Bazley's bounds for two charged anyons with statistics parameter 1/3 in a trap

Two anyons in a plane gain the phase exp(iπα), α = 1/3, on exchange, and their wavefunction vanishes at contact. They have H = ½(p₁² + p₂² + r₁² + r₂²) + V in oscillator units, with V = 2/r at distance r. E is the lowest level with relative angular momentum −2 + α and an unexcited centre of mass.

Bounds are rounded outwards (lower ones down, upper ones up). Gaps and other percentages come from the printed numbers.

Write the state as f(r) times the free r^(5/3) exp(−r²/4). On f, H = 11/3 + K + V, and means ⟨…⟩ have the weight r^(13/3) exp(−r²/2). Here Krᵏ = k rᵏ − k(k + 10/3) rᵏ⁻², so Kr² = −32/3 + 2r² and Kr⁴ = −(88/3)r² + 4r⁴. ⟨Krᵏ⟩ = 0 and ⟨r⟩ = μ = √2 Γ(19/6)/Γ(8/3) ≈ 2.204228 give ⟨r⁻¹⟩ = (3/13)μ, ⟨r²⟩ = 16/3, ⟨r³⟩ = (19/3)μ, ⟨r⁴⟩ = 352/9, ⟨r⁵⟩ = (475/9)μ, ⟨r⁶⟩ = 9856/27, ⟨r⁷⟩ = (14725/27)μ, ⟨r⁸⟩ = 335104/81 and ⟨r⁹⟩ = (544825/81)μ.

K has eigenfunctions f₀ = 1, f₁ = 1 − (3/16)r² and f₂ = 1 − (3/8)r² + (9/352)r⁴, at 0, 2 and 4, and ⟨f₁²⟩ = ⟨1 − (3/8)r² + (9/256)r⁴⟩ = 1 − 2 + 11/8 = 3/8 and ⟨f₂²⟩ = ⟨1 − (3/4)r² + (135/704)r⁴ − (27/1408)r⁶ + (81/123904)r⁸⟩ = 1 − 4 + 15/2 − 7 + 119/44 = 9/44. If P projects on the first n, Schwarz's inequality gives Bazley's V ≥ P(PV⁻¹P)⁻¹P. K plus this smaller operator is an n × n matrix with all other levels untouched, so its levels are lower bounds. V⁻¹ = r/2 needs
⟨f₀|r|f₀⟩ = ⟨r⟩ = μ
⟨f₀|r|f₁⟩ = ⟨r − (3/16)r³⟩ = μ − (19/16)μ = −(3/16)μ
⟨f₁|r|f₁⟩ = ⟨r − (3/8)r³ + (9/256)r⁵⟩ = μ − (19/8)μ + (475/256)μ = (123/256)μ
⟨f₀|r|f₂⟩ = ⟨r − (3/8)r³ + (9/352)r⁵⟩ = μ − (19/8)μ + (475/352)μ = −(9/352)μ
⟨f₁|r|f₂⟩ = ⟨r − (9/16)r³ + (135/1408)r⁵ − (27/5632)r⁷⟩ = μ − (57/16)μ + (7125/1408)μ − (14725/5632)μ = −(657/5632)μ
⟨f₂|r|f₂⟩ = ⟨r − (3/4)r³ + (135/704)r⁵ − (27/1408)r⁷ + (81/123904)r⁹⟩ = μ − (19/4)μ + (7125/704)μ − (14725/1408)μ + (544825/123904)μ = (38385/123904)μ.
Normalized, V⁻¹ ≈ [[1.102, −0.3375, −0.06231], [−0.3375, 1.412, −0.4642], [−0.06231, −0.4642, 1.669]], which is inverted before rounding.
n = 1 gives the level 2/(μ) ≈ 0.907 < 2, so E − 11/3 ≥ 0.907.
For n = 2, inverting and adding K gives [[0.979, 0.234], [0.234, 2.764]], with lowest eigenvalue 1.8715 − √(0.8925² + 0.234²) ≈ 0.949 < 4, so E − 11/3 ≥ 0.948.
For n = 3, inverting and adding K gives [[0.9983, 0.2761, 0.1140], [0.2761, 2.8558, 0.2483], [0.1140, 0.2483, 4.6724]], with lowest eigenvalue 0.957 < 6, so E − 11/3 ≥ 0.956.

From above, ⟨1/r − (3/16)r⟩ = (3/13)μ − (3/16)μ = (9/208)μ and ⟨1/r − (3/8)r + (9/256)r³⟩ = (3/13)μ − (3/8)μ + (57/256)μ = (261/3328)μ give the Ritz matrix [[1.017, 0.311], [0.311, 2.922]], with lowest eigenvalue 1.9695 − √(0.9525² + 0.311²) ≈ 0.968. Here are the bounds on E − 11/3, with gaps relative to V's shift of this level, about 0.963.
n | lower | upper | gap
1 | 0.907 | 1.018 | 12%
2 | 0.948 | 0.968 | 2.1%
4 | 0.9592 | 0.9635 | 0.45%
8 | 0.96194 | 0.96288 | 0.098%
16 | 0.96258 | 0.96280 | 0.023%
32 | 0.962733 | 0.962780 | 0.0049%
The last step divides the gap by 0.023/0.0049 ≈ 4.7 ≈ 2^2.2, and 94% of the rest is the lower bound's, measured from the middle of the final enclosure. Even functions miss the cusp f′(0)/f(0) = 6/13. Inner projections and Rayleigh–Ritz on 4 powers of r, odd ones included (10 ms), give 0.9627770032 ≤ E − 11/3 ≤ 0.9627770077. Altogether 4.6294436698 ≤ E ≤ 4.6294436744.